Two electrons in Li₂⁴⁺, with neighbouring nuclei 0.4 bohr apart

Nuclei of charges 3 and 3 are fixed 0.4 bohr apart. In atomic units and in the continuum, an electron has h = −∇²/2 − Σ Zₖ/rₖ. Bound the lowest level E of H = h₁ + h₂ + 1/r₁₂.

Final and intermediate bounds are rounded outwards (lower ones down, upper ones up). Gaps come from the printed bounds.

1. The united atom. Sharing the kinetic energy and the repulsion as 1/2, 1/2 makes H an average of ions of charge 6. Their bare ground state has ⟨r₁₂⟩ = 35/96, so Bazley's projection gives E ≥ −36 + min(96/35, 27/2) = −1164/35 ≥ −33.26.

2. The two lowest levels e₁ and e₂ of h. With K = (κ² − ∇²)/2, each 1/rₖ is K/κ on e^(−κrₖ) and at most K/(2κ) on its K-orthogonal complement (Coulomb Sturmians). In K's inner product their normalized overlap is S = (1 + κd)e^(−κd) at distance d. So h's nth level is at least −κ²/2 if Σ Zₖ + λₙ ≤ 2κ, where λₙ is the nth largest eigenvalue of SₖₗZₗ.
At κ = 5.10, S is at most 0.3953 (d = 0.4), and λ₁ is at most the largest row sum:
nuclei 1 and 2: 3 + 3·0.3953 ≤ 4.186
As 6 + 4.186 ≤ 2·5.10, e₁ ≥ −5.10²/2 ≥ −13.01.
At κ = 3.65, S, rounded up by less than 0.001, is 0.572, and by interlacing λ₂ is at most the largest absolute row sum after subtracting 0.571 from every S:
nuclei 1 and 2: 3·0.429 + 3·0.001 = 1.29
As 6 + 1.29 ≤ 2·3.65, e₂ ≥ −6.67. Without repulsion, E ≥ −2·13.01 = −26.02.

3. Projecting on the unknown orbital. With Δ = e₂ − e₁, the dipole sum rule limits each coordinate's variance in h's ground state to 1/(2Δ), so ⟨r₁₂⟩ ≤ √(3/Δ) for two electrons in it. Bazley's bound 2e₁ + min(√(Δ/3), Δ) rises with both levels, so their lower bounds may stand in.
E ≥ −2·13.01 + min(√(6.34/3), 6.34) ≥ −24.57.

4. A trial state. Put both electrons in (1 + s)e^(−s) at the centre of charge, with s = 5.3r. Its kinetic energy is (3/14)·5.3², its self-repulsion is (5373/12544)·5.3, and its potential is 5.3·v(s), with v = 1/s − (1/s + 19/14 + 5s/7 + s²/7)e^(−2s).
Charge 6 at distance 0.2: s = 1.06 and v ≥ 0.55711.
So E ≤ (3/7)·5.3² − 10.6·(6·0.55711) + (5373/12544)·5.3 ≤ −21.12.

Result: −24.57 ≤ E ≤ −21.12. Relative to the trial state's total binding, 21.12, the gaps are 57.5% (united atom), 23.2% (no repulsion) and 16.3% (sum rule). A Gaussian basis gives e₁ ≈ −12.26 and e₂ ≈ −5.30 (uncertified), with which step 3 would give −23.00. Every triplet lies above −13.01 − 6.67 = −19.68, so at least 1.44 above E.

Second case. Nuclei of charges 3 and 3 are fixed 0.6 bohr apart.

1. The united atom. As in the last case.

2. The two lowest levels e₁ and e₂ of h.
At κ = 4.83, S is at most 0.2150 (d = 0.6), and λ₁ is at most the largest row sum:
nuclei 1 and 2: 3 + 3·0.2150 = 3.645
As 6 + 3.645 ≤ 2·4.83, e₁ ≥ −4.83²/2 ≥ −11.67.
At κ = 4.05, S, rounded up by less than 0.001, is 0.302, and by interlacing λ₂ is at most the largest absolute row sum after subtracting 0.301 from every S:
nuclei 1 and 2: 3·0.699 + 3·0.001 = 2.1
As 6 + 2.1 ≤ 2·4.05, e₂ ≥ −8.21. Without repulsion, E ≥ −2·11.67 = −23.34.

3. Projecting on the unknown orbital.
E ≥ −2·11.67 + min(√(3.46/3), 3.46) ≥ −22.27.

4. A trial state. Put both electrons in (1 + s)e^(−s) at the centre of charge, with s = 4.3r. Its kinetic energy is (3/14)·4.3², its self-repulsion is (5373/12544)·4.3, and its potential is 4.3·v(s), with v = 1/s − (1/s + 19/14 + 5s/7 + s²/7)e^(−2s).
Charge 6 at distance 0.3: s = 1.29 and v ≥ 0.52578.
So E ≤ (3/7)·4.3² − 8.6·(6·0.52578) + (5373/12544)·4.3 ≤ −17.36.

Result: −22.27 ≤ E ≤ −17.36. Relative to the trial state's total binding, 17.36, the gaps are 91.6% (united atom), 34.4% (no repulsion) and 28.3% (sum rule). A Gaussian basis gives e₁ ≈ −10.40 and e₂ ≈ −5.87 (uncertified), with which step 3 would give −19.57.